H⁻ in a trap: a lower bound from the local energy, built term by term

Electrons 1 and 2 move around a fixed nucleus of charge 1. Their distances from it are a and b, and from each other u, and ∇ acts on the coordinates of both. A harmonic trap of frequency 0.1 pulls both towards the nucleus. E is the ground-state energy. In atomic units
  H = −∇²/2 + V, with V = −1/a − 1/b + 1/u + a²/200 + b²/200.
A large variational calculation gives E ≈ −0.457269 (computed). The task is to prove a lower bound without a basis set.

The configurations are |a − b| ≤ u ≤ a + b. The cosines of the triangle's angles at 1, 2 and the nucleus are c₁ = (a² + u² − b²)/(2au), c₂ = (b² + u² − a²)/(2bu) and c = (a² + b² − u²)/(2ab). The lowest state is unique and has no nodes, so it is a function of a, b and u that is symmetric in a and b. With Δ = ∇²,
  |∇a|² = 1, |∇b|² = 1, |∇u|² = 2, ∇a·∇b = 0, ∇a·∇u = c₁, ∇b·∇u = c₂, Δa = 2/a, Δb = 2/b, Δu = 4/u.

The local energy of φ = exp(−S) is
  W = Hφ/φ = V + ΔS/2 − |∇S|²/2.
For any state ψ of this form, integration by parts gives ⟨ψ|H − W|ψ⟩ = ∫|∇ψ − ψ∇φ/φ|²/2 ≥ 0, so E ≥ inf W (Barta's inequality). Here S must be finite inside the region. It may have cusps, but no kink across a surface, which would add a delta function to W. W is concave in the coefficients of S, so optimizing them is a convex problem with one constraint for each configuration, and only a few constraints are active. Adding a multiple of f to S changes W at the rate Δf/2 − ∇S·∇f. It can raise the best bound by at most its coefficient times the sum of these rates, weighted by the active constraints' Lagrange multipliers. Limits are for ε → 0⁺. Where W diverges, the constraint is that its leading coefficient is not negative, and the rates are those of that coefficient. The rates use the printed coefficients. Multipliers and optimized values are only computed. The multipliers add up to 1, apart from those where W diverges, and negligible ones are left out. “Proved” means that W ≥ the bound, with its denominators cleared, was verified rigorously for all configurations by Bernstein subdivision. Proved bounds are rounded down, and the gaps and their percentages come from the bounds and E as printed.

Start with S = α(a + b) + βu + γ(a² + b²), for which
  W = (α − 1)/a + (α − 1)/b + (2β + 1)/u + 6γ − β² + a²/200 + b²/200 − (α + 2γa)²/2 − (α + 2γb)²/2 − βc₁(α + 2γa) − βc₂(α + 2γb).
With γ = −0.04, β = −0.07 and α = 1.04, E ≥ −0.611 is proved, which leaves a gap of 0.15 to the computed E.
At the optimum, the active constraints are:
  (1) a = 3.6, b = 0.5, u = 3.1 (in line on the same side of the nucleus): multiplier 0.52
  (2) a = 1.75, b = 1.75, u = 3.5 (in line on opposite sides of the nucleus): multiplier 0.48
Constraint (1) lies on a = b + ℓ, u = ℓ for some ℓ, where
  W = (α − 1)/b + (2β + 1)/ℓ + (b + ℓ)²/200 + 6γ + b²/200 + (α − 1)/(b + ℓ) − (α + β + 2γ(b + ℓ))²/2 − (α − β + 2γb)²/2.

Each new term comes from a scan of simple ones, with constants sized from the variational wave function. Every candidate in turn is added, with all the coefficients roughly optimized, and one is picked by how much of the gap it closes, with a penalty for a long Δf. The other candidates shown are sampled afterwards, favouring those that gain, but leaving out any that beat it or nearly tie. Pairs of the candidates shown are tried too, though some may be skipped. A pair is kept only if it looks clearly better than those tried that include the term picked and have no tiny coefficient. The search also tries dropping a term that it added earlier, or changing any constant in it. These tries are reported only when they are adopted.

Round 1. About 120 candidates are tried for a term δf, including these:
  f = (a − u)/(5 + a + u) + (b − u)/(5 + b + u).
  f = ab/(10 + a + b), Δf = 2a/(b(10 + a + b)) + 2b/(a(10 + a + b)) − 4a/(10 + a + b)² − 4b/(10 + a + b)² + 4ab/(10 + a + b)³.
  f = (a − u)/(2 + a + u) + (b − u)/(2 + b + u).
  f = b²/(20 + a + u)² + a²/(20 + b + u)².
With all the coefficients optimized again:
  f | rates at (1), (2) | weighted sum | best δ | bound
  (a − u)/(5 + a + u) + (b − u)/(5 + b + u) | −0.050, 0.12 | 0.032 | 0.39 | −0.599
  ab/(10 + a + b) | 0.20, −0.075 | 0.068 | 0.29 | −0.595
  (a − u)/(2 + a + u) + (b − u)/(2 + b + u) | 0.0091, 0.13 | 0.067 | 0.23 | −0.596
  b²/(20 + a + u)² + a²/(20 + b + u)² | −0.0055, 0.00068 | −0.0025 | −41 | −0.534
Keep b²/(20 + a + u)² + a²/(20 + b + u)², so that S = α(a + b) + βu + γ(a² + b²) + δ(b²/(20 + a + u)² + a²/(20 + b + u)²).
With δ = −40, γ = 0.024, β = −0.14 and α = 1.01, E ≥ −0.537 is proved, which leaves a gap of 0.080.
At the optimum, the active constraints are:
  (1) a = 1.93, b = 1.93, u = 3.64 (141° apart as seen from the nucleus): multiplier 0.54
  (2) a = 2.42, b = 0.44, u = 1.98 (in line on the same side of the nucleus): multiplier 0.4
  (3) a = 7.5, b = 2.5, u = 10 (in line on opposite sides of the nucleus): multiplier 0.06

Round 2. About 120 candidates are tried for a term ηf, including these:
  f = (a − u)²/(20 + a + u)³ + (b − u)²/(20 + b + u)³.
  f = (b − u)/(2 + a) + (a − u)/(2 + b), Δf = 2/(b(2 + a)) − 4/(u(2 + a)) − 2(b − u)/(a(2 + a)²) + 2c₁/(2 + a)² + 2(b − u)/(2 + a)³ + 2/(a(2 + b)) − 4/(u(2 + b)) − 2(a − u)/(b(2 + b)²) + 2c₂/(2 + b)² + 2(a − u)/(2 + b)³.
  f = ab/(a + b + u), Δf = 2a/(b(a + b + u)) + 2b/(a(a + b + u)) − 2a(2 + c₂)/(a + b + u)² − 4ab/(u(a + b + u)²) − 2b(2 + c₁)/(a + b + u)² + 4ab(2 + c₁ + c₂)/(a + b + u)³.
  f = a²/(0.5 + a) + b²/(0.5 + b), Δf = 6/(0.5 + a) − 6a/(0.5 + a)² + 2a²/(0.5 + a)³ + 6/(0.5 + b) − 6b/(0.5 + b)² + 2b²/(0.5 + b)³.
With all the coefficients optimized again:
  f | rates at (1), (2), (3) | weighted sum | best η | bound
  (a − u)²/(20 + a + u)³ + (b − u)²/(20 + b + u)³ | −0.00011, 0.00039, −0.000099 | 0.000091 | 250 | −0.518
  (b − u)/(2 + a) + (a − u)/(2 + b) | 0.33, −0.98, 0.22 | −0.20 | −0.054 | −0.526
  ab/(a + b + u) | −0.11, 0.45, −0.24 | 0.11 | 0.40 | −0.510
  a²/(0.5 + a) + b²/(0.5 + b) | −0.478, 0.919, −1.37 | 0.027 | no gain (meaning under about 1% of what is left to gain)
Keep ab/(a + b + u), so that S = α(a + b) + βu + γ(a² + b²) + δ(b²/(20 + a + u)² + a²/(20 + b + u)²) + ηab/(a + b + u).
With η = 0.4, δ = −27, γ = 0.03, β = −0.122 and α = 0.82, E ≥ −0.513 is proved, which leaves a gap of 0.056.
At the optimum, the active constraints are:
  (1) a = 3.2, b = 0.86, u = 2.99 (68° apart as seen from the nucleus): multiplier 0.7
  (2) a = 1.37, b = 0.62, u = 1.99 (in line on opposite sides of the nucleus): multiplier 0.25
  (3) a = 6, b = 6, u = 10 (113° apart as seen from the nucleus): multiplier 0.05

Round 3. About 110 candidates are tried for a term ζf, including these:
  f = au/(2 + a + u)² + bu/(2 + b + u)².
  f = au/(2 + a + b + u) + bu/(2 + a + b + u).
  f = (a − b)²/(5 + a + b)², Δf = 4(a − b)/(a(5 + a + b)²) − 4(a − b)/(b(5 + a + b)²) + 4/(5 + a + b)² − 4(a − b)²/(a(5 + a + b)³) − 4(a − b)²/(b(5 + a + b)³) + 12(a − b)²/(5 + a + b)⁴.
  f = ab, Δf = 2a/b + 2b/a.
With all the coefficients optimized again:
  f | rates at (1), (2), (3) | weighted sum | best ζ | bound
  au/(2 + a + u)² + bu/(2 + b + u)² | −0.029, −0.00061, −0.014 | −0.021 | −1.1 | −0.495
  au/(2 + a + b + u) + bu/(2 + a + b + u) | −0.0093, 0.13, −0.76 | −0.012 | −0.11 | −0.509
  (a − b)²/(5 + a + b)² | 0.0048, 0.016, 0.0069 | 0.0077 | 2.0 | −0.500
  ab | 0.191, 1.17, −9.93 | −0.070 | no gain
Keep au/(2 + a + u)² + bu/(2 + b + u)², so that S = α(a + b) + βu + γ(a² + b²) + δ(b²/(20 + a + u)² + a²/(20 + b + u)²) + ηab/(a + b + u) + ζ(au/(2 + a + u)² + bu/(2 + b + u)²).
With ζ = −1, η = 0.44, δ = −33, γ = 0.023, β = −0.125 and α = 0.896, E ≥ −0.496 is proved, which leaves a gap of 0.039.

So far, S = 0.896(a + b) − 0.125u + 0.023(a² + b²) − 33(b²/(20 + a + u)² + a²/(20 + b + u)²) + 0.44ab/(a + b + u) − (au/(2 + a + u)² + bu/(2 + b + u)²)
gives E ≥ −0.496. The gap is 25% of the first one. Optimized, all the terms give −0.495, and leaving out one that was added earlier would give:
  without b²/(20 + a + u)² + a²/(20 + b + u)²: −0.529
  without ab/(a + b + u): −0.534

The search went further. Those steps are left out, as each gained little or was not proved, but they did lead to a better bound. The best one proved is E ≥ −0.492, which leaves a gap of 0.035, and comes from
  S = 0.78(a + b) − 0.116u + 0.028(a² + b²) − 30(b²/(20 + a + u)² + a²/(20 + b + u)²) + 0.5ab/(a + b + u) − 1.16(au/(2 + a + u)² + bu/(2 + b + u)²) + 0.7 ln(5 + a + b).